Magnetization steps of spins 1 on a 12-site fragment of the simple cubic lattice

All 12 sites have spin s = 1. H = Σ J Sᵢ·Sⱼ over 16 bonds:
J = 1 on 1–2, 1–7, 2–3, 2–8, 3–9, 4–5, 4–7, 5–6, 5–8, 6–9, 7–8, 8–9, 8–10, 8–11, 10–12, 11–12
Bound the lowest energy E(S) of each total spin. With M the total Sᶻ, which M are provably the ground state's in H − hM?

Bounds on E(S) are rounded outwards (lower ones down, upper ones up), and the largest ε is rounded up. Gaps, steps and percentages come from the printed numbers.

The polarized state has E(12) = 16×1 = 16. A magnon Σ uᵢS⁻ᵢ lowers this by ε if εuᵢ = Σⱼ J sⱼ(uᵢ − uⱼ). Here Σⱼ J sⱼ is 2 on {1,3,4,6,10,11,12}, 3 on {2,5,7,9} and 6 on {8}, which leads to ε(ε − 1)²(ε − 2)²(ε − 3)²(ε − 4)³(ε² − 8ε + 4) = 0. The largest ε is the top root of ε² − 8ε + 4, just under 7.4642. With each spin split into 2s spins 1/2, magnons are bosons whose hard cores and SᶻSᶻ repulsion (J > 0) only raise the energy, so E(12 − k) ≥ 16 − 7.4642k, and ε is the saturation field.

For S = 10, split H − 6M into solvable pieces, whose minima add up to a lower bound. S(A) sums the spins on the sites A, and a ⊗ b → c gives the sizes of two spins and of their sum. M′ is a piece's own M:
  S₁₀·S₁₂ − 2M′ is least at 1 ⊗ 1 → 1: −1 − 2×1 = −3; likewise S₁₁·S₁₂
  S₂·S(1,3) − 3M′ is least at 1 ⊗ 2 → 2: −1 − 3×2 = −7; likewise S₅·S(4,6), S₇·S(1,4) and S₉·S(3,6)
  0.5 S₈·S(2,5,10) − 1.5M′ is least at 1 ⊗ 3 → 2: 0.5×(−4) − 1.5×2 = −5; likewise S₈·S(2,5,11), S₈·S(7,9,10) and S₈·S(7,9,11)
Bonds in several pieces get their full J: 2×0.5 = 1 on 2–8, 8–10 (and bonds equivalent by symmetry). The pieces' fields total 2×3 = 6 on 1, 3, 4, 6; 3 + 2×1.5 = 6 on 2, 5, 7, 9; 4×1.5 = 6 on 8; 2 + 2×1.5 = 5 on 10, 11; 2×2 = 4 on 12. The field missing on single spins costs at most 2×1×1 + 2×1 = 4. The sum is −2×3 − 4×7 − 4×5 − 4 = −58, so at M = S, E(S) ≥ −58 + 6S.

A moment bound minimizes ⟨H⟩ requiring only ⟨O†O⟩ ≥ 0 for spin polynomials O of a given degree (at degree 3, scalars and vectors on connected sites), and that S² acts as S(S+1) in the moments used. From degree 2 it also uses two facts about a sector's lowest state: ⟨[H, Sᵢ·Sⱼ×Sₖ]⟩ = 0, and ⟨[O, [H, O]]⟩ ≥ 0 for O = Σ c Sᵢ·Sⱼ. At S = 10 the sizes are 16 (<0.1 s), 304 (0.3 s) and 874 (1 s) moments. Certified bounds on E(S), with the pieces retuned for each S:
S | multiplets | magnons ≥ | pieces ≥ | degree 1 ≥ | degree 2 ≥ | degree 3 ≥ | trial ≤
11 | 11 | 8.535 | 8.375 | −7.135 | 8.496 | 8.535 | 8.536
10 | 66 | 1.071 | 2.000 | −11.487 | 2.213 | 2.293 | 2.297
9 | 274 | −6.393 | −3.563 | −15.374 | −2.194 | −1.944 | −1.900
8 | 869 | −13.857 | −8.084 | −18.824 | −5.998 | −5.687 | −5.609
7 | 2211 | −21.321 | −12.000 | −21.855 | −9.326 | −8.993 | −8.881
6 | 4642 | −28.786 | −15.429 | −24.477 | −12.220 | −11.903 | −11.780
5 | 8162 | −36.250 | −18.000 | −26.694 | −14.694 | −14.397 | −14.276
4 | 12,078 | −43.714 | −20.000 | −28.512 | −16.748 | −16.476 | −16.369
3 | 14,938 | −51.178 | −21.334 | −29.938 | −18.368 | −18.147 | −18.062
2 | 15,026 | −58.642 | −22.000 | −30.983 | −19.530 | −19.372 | −19.306
1 | 11,298 | −66.107 | −22.000 | −31.665 | −20.226 | −20.123 | −20.080
0 | 4213 | −73.571 | −22.000 | −32.001 | −20.525 | −20.449 | −20.439

Relative to the spectrum's width, about 16 + 20.439 = 36.439, the worst gaps to the trial energies are 146% for magnons (at S = 0), 10% for pieces (at S = 5), 43% for degree 1 (at S = 11), 1.2% for degree 2 (at S = 7) and 0.34% for degree 3 (at S = 6).

M = S is lowest wherever its trial energy − hS is below the lower bound − hS′ of every other spin S′. That proves these steps below saturation:
  M = 0 between h = 0 and −20.123 + 20.439 = 0.316
  M = 1 between h = −20.08 + 20.449 = 0.369 and −19.372 + 20.08 = 0.708
  M = 2 between h = −19.306 + 20.123 = 0.817 and −18.147 + 19.306 = 1.159
  M = 3 between h = −18.062 + 19.372 = 1.31 and −16.476 + 18.062 = 1.586
  M = 4 between h = −16.369 + 18.147 = 1.778 and −14.397 + 16.369 = 1.972
  M = 5 between h = −14.276 + 16.476 = 2.2 and −11.903 + 14.276 = 2.373
  M = 6 between h = −11.78 + 14.397 = 2.617 and −8.993 + 11.78 = 2.787
  M = 7 between h = −8.881 + 11.903 = 3.022 and −5.687 + 8.881 = 3.194
  M = 8 between h = −5.609 + 8.993 = 3.384 and −1.944 + 5.609 = 3.665
  M = 9 between h = −1.9 + 5.687 = 3.787 and 2.293 + 1.9 = 4.193
  M = 10 between h = 2.297 + 1.944 = 4.241 and 8.535 − 2.297 = 6.238
  M = 11 between h = 8.536 − 2.293 = 6.243 and 16 − 8.536 = 7.464
The widest of these, at 5/6 of the full M, spans 27% of the saturation field. The graph is bipartite, so Lieb–Mattis gives S = 0 at h = 0 without any numerics.